Lowest energy at 3 flux quanta per cell in a hexagonal lattice with plane group p6

A spinless charge in the infinite plane has H = (−i∇ − A)² + V, with

V = −0.2 C₁ − 0.1 C₂ + 0.2 C₃
C₁ = cos x + cos y + cos(x − y)
C₂ = cos(3x − y) + cos(2x − 3y) + cos(x + 2y)
C₃ = cos(3x − 2y) + cos(2x + y) + cos(x − 3y)

The coordinates are the phases bᵢ·r of the cell's reciprocal basis, so ∇² = ∂x² + ∂x∂y + ∂y², with energies in units of ħ²b₁²/2m. Reciprocal vectors G = (h, j) have integer entries, and |G|² = h² + hj + j². Lengths are in units of 1/b₁. The field B = curl A is uniform, and B times the cell's area is 2π × 3. Bound the bottom E₀ of the spectrum.

Bounds are rounded outwards (lower ones down, upper ones up) unless marked ≈, and the factors exp(−X/2) and √(1 − exp(−X)) below are rounded up. Percentages come from the printed numbers.

The cell's area is 4π²/√0.75, so B ≈ 0.413497, and without V the Landau levels are (2n + 1)B. Term by term V ≥ −(0.2×3 + 0.1×3 + 0.2×3) = −1.5, and subdividing the cell proves V ≥ v = −0.523. Hence E₀ ≥ B + v ≥ −0.110. By the diamagnetic inequality, E₀ is also at least its value with no field, which plane waves put above −0.078. To mix the two, let K = (−i∇ − A)² ≥ B and write H = 0.7K + (0.3K + V). The bracket is at least the bottom of −0.3∇² + V, which plane waves put above −0.220. So E₀ ≥ 0.7B − 0.220 ≥ 0.069, better than either.

Let P project on the lowest Landau level. It turns a wave exp(iG·r) into exp(−X/2) times a unitary, with X = |G|²/2B. These are the waves of V and V²:

wave | G² | sum of coefficients' sizes ≤ | X | exp(−X/2) ≤
C₁ | 1 | 3 | 1.21 | 0.547
C₂ | 7 | 3 | 8.46 | 0.015
C₃ | 7 | 3 | 8.46 | 0.015
C₆ = cos 3x + cos 3y + cos(3x − 3y) | 9 | 3 | 10.9 | 0.005
C₇ = cos(4x − 2y) + cos(2x − 4y) + cos(2x + 2y) | 12 | 3 | 14.5 | 0.001
C₈ = cos(4x − y) + cos(3x − 4y) + cos(x + 3y) | 13 | 3 | 15.7 | 0.001
C₉ = cos(4x − 3y) + cos(3x + y) + cos(x − 4y) | 13 | 3 | 15.7 | 0.001
C₁₀ = cos 4x + cos 4y + cos(4x − 4y) | 16 | 3 | 19.3 | 0.001
C₁₁ = cos(5x − y) + cos(4x − 5y) + cos(x + 4y) | 21 | 3 | 25.4 | 0.001
C₁₂ = cos(5x − 4y) + cos(4x + y) + cos(x − 5y) | 21 | 3 | 25.4 | 0.001
C₁₃ = cos 5x + cos 5y + cos(5x − 5y) | 25 | 3 | 30.2 | 0.001
C₁₄ = cos(6x − 3y) + cos(3x − 6y) + cos(3x + 3y) | 27 | 3 | 32.6 | 0.001
C₁₅ = cos(6x − 2y) + cos(4x − 6y) + cos(2x + 4y) | 28 | 3 | 33.9 | 0.001
C₁₆ = cos(6x − 4y) + cos(4x + 2y) + cos(2x − 6y) | 28 | 3 | 33.9 | 0.001

So ‖PVP‖ ≤ 0.6×0.547 + 0.3×0.015 + 0.6×0.015 = 0.3417. Each wave leaks out of the level with amplitude √(1 − exp(−X)), so the squared coupling to higher levels is at most (0.6×0.838 + 0.3×1 + 0.6×1)² ≤ 1.968. It's also at most ‖PV²P‖, and
V² = 0.135 + 0.02 C₁ − 0.03 C₂ + 0.06 C₃ − 0.02 C₆ − 0.04 C₇ + 0.02 C₈ − 0.04 C₉ − 0.02 C₁₀ + 0.04 C₁₁ + 0.01 C₁₂ − 0.02 C₁₃ − 0.02 C₁₄ + 0.005 C₁₅ + 0.02 C₁₆
makes that at most 0.135 + 0.06×0.547 + 0.09×0.015 + 0.18×0.015 + 0.06×0.005 + 0.12×0.001 + 0.06×0.001 + 0.12×0.001 + 0.06×0.001 + 0.12×0.001 + 0.03×0.001 + 0.06×0.001 + 0.06×0.001 + 0.015×0.001 + 0.06×0.001 ≤ 0.173. The two blocks of H are at least B − 0.3417 ≥ 0.0717 and 3B + v ≥ 0.7174. The 2×2 matrix with that diagonal and squared coupling 0.173 gives E₀ ≥ −0.132, which is no improvement. From above, the level's Gaussian state damps each wave by exp(−X). Centred at (0, 0)π, where C₁ ≈ 3.00, C₂ ≈ 3.00 and C₃ ≈ 3.00, it gives E₀ ≤ 0.235.

The unitaries for (1, 0) and (0, 1) commute up to exp(±2πi × 1/3), so they reduce to 3×3 clock and shift matrices, times phases exp(iθ₁) and exp(iθ₂). Now let P keep N levels. At each θ, Ritz's method gives an upper bound. Any E < (2N + 1)B + v is a lower one if no eigenvalue falls below it on subtracting [PV²P − (PVP)²]/[(2N + 1)B + v − E] (Schur). The best state's energy is stationary in θ, so a grid of half-spacing δ misses it by at most ½Σ|V(G)|(|h| + |j|)²δ² ≈ 8.10δ², an allowance that the lower bounds include.

N | (2N + 1)B + v | E₀ ≥ | E₀ ≤ | width/(B − E₀) | allowance for θ | time
1 | 0.72 | 0.046 | 0.227 | 74% | 0.0030 | 2.6 s
2 | 1.54 | 0.133 | 0.189 | 23% | 0.0030 | 2.9 s
4 | 3.20 | 0.158 | 0.174 | 6.5% | 0.0030 | 3.2 s
8 | 6.51 | 0.1642 | 0.1716 | 3.0% | 0.0030 | 3.9 s
20 | 16.43 | 0.1655 | 0.1687 | 1.3% | 0.0030 | 11 s

So 0.1655 ≤ E₀ ≤ 0.1687, and the lattice lowers the energy by between 0.2447 and 0.2480. The table's percentages take B − E₀ as 0.2447. The lowest level's upper bound alone finds 76% of the proved 0.2447. At other fields:

flux quanta | B | E₀ | B − E₀
0 | 0 | [−0.078, −0.077] | [0.077, 0.078]
2 | 0.2757 | [0.066, 0.074] | [0.201, 0.210]
3 | 0.413497 | [0.1655, 0.1687] | [0.2447, 0.2480]
6 | 0.82699 | [0.479, 0.481] | [0.345, 0.348]